Handy–Bessis bounds for the potential r + 2r³ (two dimensions, ℓ = 0)

A particle in two dimensions has H = ½p² + V(r), with V = r + 2r³ and ħ = m = 1. Its angular momentum is ℓ = 0. Bound the lowest level of this sector, E₀.

Bounds, including derived ones, are rounded outwards (lower ones down, upper ones up). Widths and widening factors come from the printed numbers.

The reduced radial function u obeys −0.5u″ + Uu = Eu, with U = −0.125r⁻² + r + 2r³, and vanishes at the origin like √r. The lowest state has no node, so μₜ = ∫rᵗ Gu dr, with G = √r, are the moments of a positive measure. For a test function Gh, (H − E)Gh = GR with
  R = −0.5h″ − 0.5r⁻¹h′ + (2r³ + r − E)h.
At E = E₀, ∫GRu dr = 0. Taking h = rᵗ gives
  2μₜ₊₃ + μₜ₊₁ − Eμₜ − 0.5t²μₜ₋₂ = 0
With μ₀ = 1, in terms of E, μ₁, μ₋₁ and μ₂,
  μ₃ = 0.5E − 0.5μ₁
  μ₄ = 0.5Eμ₁ + 0.25μ₋₁ − 0.5μ₂
  μ₅ = 1 − 0.25E + 0.25μ₁ + 0.5Eμ₂
  μ₆ = 0.25E² + 2.25μ₁ − 0.5Eμ₁ − 0.125μ₋₁ + 0.25μ₂

Their Hankel matrix must be positive, also when weighted by r⁻¹. For instance,
  μ₁μ₃ − μ₂² = 0.5Eμ₁ − 0.5μ₁² − μ₂² ≥ 0
  μ₂μ₄ − μ₃² = −0.25E² + 0.5Eμ₁ − 0.25μ₁² + 0.5Eμ₁μ₂ − 0.5μ₂² + 0.25μ₂μ₋₁ ≥ 0
Where that fails, some h has R > 0, which the integral above forbids at E₀. At E = 2,
  h = r³ − 2r² − 0.5r + 2.34
  h′ = 3r² − 4r − 0.5
  h″ = 6r − 4
  R = 2r⁶ − 4r⁵ + 0.68r³ + 3.5r² − 1.16r − 0.68 + 0.25r⁻¹
R is positive for r > 0, with minimum 0.052 at r ≈ 0.399. As h > 0 too, the local energy E + R/h exceeds E, and E₀ > 2 (Barta).
At E = 2.7,
  h = r⁵ − 14r³ + 25.5r² − 3.7r − 12.2
  h′ = 5r⁴ − 42r² + 51r − 3.7
  h″ = 20r³ − 84r + 51
  R = 2r⁸ − 27r⁶ + 48.3r⁵ − 21.4r⁴ + 26.4r³ − 72.55r² + 60.79r − 18.06 + 1.85r⁻¹
R is positive for r > 0, with minimum 0.18 at r ≈ 0.896. Here h changes sign at r ≈ 1.51. Kept only where h < 0, so that hR < 0, the test function is a trial state of energy below E, so E₀ < 2.7.
The table has the best bounds found as more moments are used, each with an exactly checked h. Diagonalization guides the search for E. The interval's width is relative to the first excitation energy in this sector, E₁ − E₀ ≈ 5.34.

moments up to | matrix size | E₀ | width | seconds
r⁴ | 3 | none | — | 0.2
r⁶ | 4 | ≥ 2.07 | — | 0.04
r⁸ | 5 | [2.24, 2.64] | 0.075 | 0.04
r¹⁰ | 6 | [2.455, 2.516] | 0.011 | 0.04
r¹² | 7 | [2.4761, 2.486] | 0.0019 | 0.05
r¹⁴ | 8 | [2.4784, 2.48044] | 3.8×10⁻⁴ | 0.06
r¹⁶ | 9 | [2.48001, 2.48038] | 6.9×10⁻⁵ | 0.08
r²⁰ | 11 | [2.4800580, 2.480067] | 1.7×10⁻⁶ | 0.1
r²⁴ | 13 | [2.48006068, 2.48006083] | 2.8×10⁻⁸ | 0.2

With moments up to r⁸: leaving out the matrix weighted by r⁻¹ widens the interval to [2.24, 2.71], by a factor of 1.18. Any positive factor may multiply both the measure and the test function, which changes the recursion. With moments up to r⁸, and factors scaled to the diagonalized state's size:

factor | E₀ | width
exp(−0.7r) | [2.25, 2.54] | 0.054
exp(−2r) | [2.432, 2.72] | 0.054
exp(−5r) | [2.33, 2.65] | 0.060
exp(−0.5r²) | [2.437, 2.500] | 0.012
exp(−1.3r²) | [2.4785, 2.492] | 0.0025
exp(−3r²) | [−139.7, 2.78] | 27

With the factor exp(−1.3r²),
  R = −0.5h″ + (2.6r − 0.5r⁻¹)h′ + (2r³ − 3.38r² + r + 2.6 − E)h
  2μₜ₊₃ − 3.38μₜ₊₂ + μₜ₊₁ + [2.6(t + 1) − E]μₜ − 0.5t²μₜ₋₂ = 0
At E = 2.36,
  h = r³ + 200r² − 40r + 1300
  h′ = 3r² + 400r − 40
  h″ = 6r + 400
  R = 2r⁶ + 396.62r⁵ − 755r⁴ + 2943.24r³ − 3346r² + 1181.9r − 88 + 20r⁻¹
R is positive for r > 0, with minimum 17 at r ≈ 0.637. Also h > 0, so E₀ > 2.36.
At E = 2.56,
  h = r³ − 1.5r² − 0.1r − 6
  h′ = 3r² − 3r − 0.1
  h″ = 6r − 3
  R = 2r⁶ − 6.38r⁵ + 5.87r⁴ − 5.322r³ + 12.32r² − 10.764r + 2.76 + 0.05r⁻¹
R is positive for r > 0, with minimum 0.029 at r ≈ 0.600. Here h changes sign at r ≈ 2.50, so E₀ < 2.56.

moments up to | E₀ with this factor | width | seconds
r⁴ | none | — | 0.2
r⁶ | [2.39, 2.54] | 0.028 | 0.03
r⁸ | [2.4785, 2.492] | 0.0025 | 0.04
r¹⁰ | [2.47971, 2.4814] | 3.2×10⁻⁴ | 0.05
r¹² | [2.480046, 2.480096] | 9.4×10⁻⁶ | 0.06
r¹⁴ | [2.48006059, 2.480067] | 1.2×10⁻⁶ | 0.08
r¹⁶ | [2.48006064, 2.48006081] | 3.2×10⁻⁸ | 0.08

Together, these bounds put E₀ in [2.48006068, 2.48006081].

Perturbation theory about the Coulomb potential −1/r, whose lowest state is √r exp(−2r), multiplies that state by 1 + h₁ + h₂ + …, with
  h₁ = (48r − 15r² − 8r³ − 6r⁴)/24
  h₂ = (669375r² − 202440r³ + 47670r⁴ + 53088r⁵ + 118720r⁶ + 38400r⁷ + 10080r⁸)/322560
Its partial sums, of the terms as rounded, compare with the best bounds on E₀ as follows.

order | energy term | sum | (sum − nearer bound)/(E₁ − E₀)
0 and 1 | 3.25 | 3.250 | 0.14
2 | −1101/512 ≈ −2.150 | 1.100 | −0.26
3 | ≈ 27.000 | 28.100 | 4.8
4 | ≈ −1185.594 | −1157.494 | −220

Let E* be the lowest level for ℓ = 1. With test functions r^(3/2) exp(−1.3r²) h,
  R = −0.5h″ + (2.6r − 1.5r⁻¹)h′ + (2r³ − 3.38r² + r + 5.2 − E)h
  2μₜ₊₃ − 3.38μₜ₊₂ + μₜ₊₁ + [2.6(t + 2) − E]μₜ − 0.5t(t + 2)μₜ₋₂ = 0
  μ₃ = −2.6 + 0.5E − 0.5μ₁ + 1.69μ₂
  μ₄ = (−43940 + 8450E − 47450μ₁ + 5000Eμ₁ + 7500μ₋₁ + 23561μ₂)/10000
  μ₅ = (−4125860 + 1178050E − 7769050μ₁ + 845000Eμ₁ + 1267500μ₋₁ − 2063191μ₂ + 500000Eμ₂)/1000000
At E = 4.75,
  h = r³ + 100r² − 50r + 1000
  h′ = 3r² + 200r − 50
  h″ = 6r + 200
  R = 2r⁶ + 196.62r⁵ − 437r⁴ + 2277.25r³ − 2865r² + 840r + 50 + 75r⁻¹
R is positive for r > 0, with minimum 34 at r ≈ 0.795. Also h > 0, so E* > 4.75.
At E = 5.04,
  h = r³ − 1.2r² − 0.2r − 6.8
  h′ = 3r² − 2.4r − 0.2
  h″ = 6r − 2.4
  R = 2r⁶ − 5.78r⁵ + 4.656r⁴ − 6.164r³ + 16.352r² − 14.852r + 3.712 + 0.3r⁻¹
R is positive for r > 0, with minimum 0.023 at r ≈ 0.716. Here h changes sign at r ≈ 2.43, so E* < 5.04.
Moments up to r¹⁶ put E* in [5.00090685, 5.00090727], and E* − E₀ in [2.52084604, 2.52084659].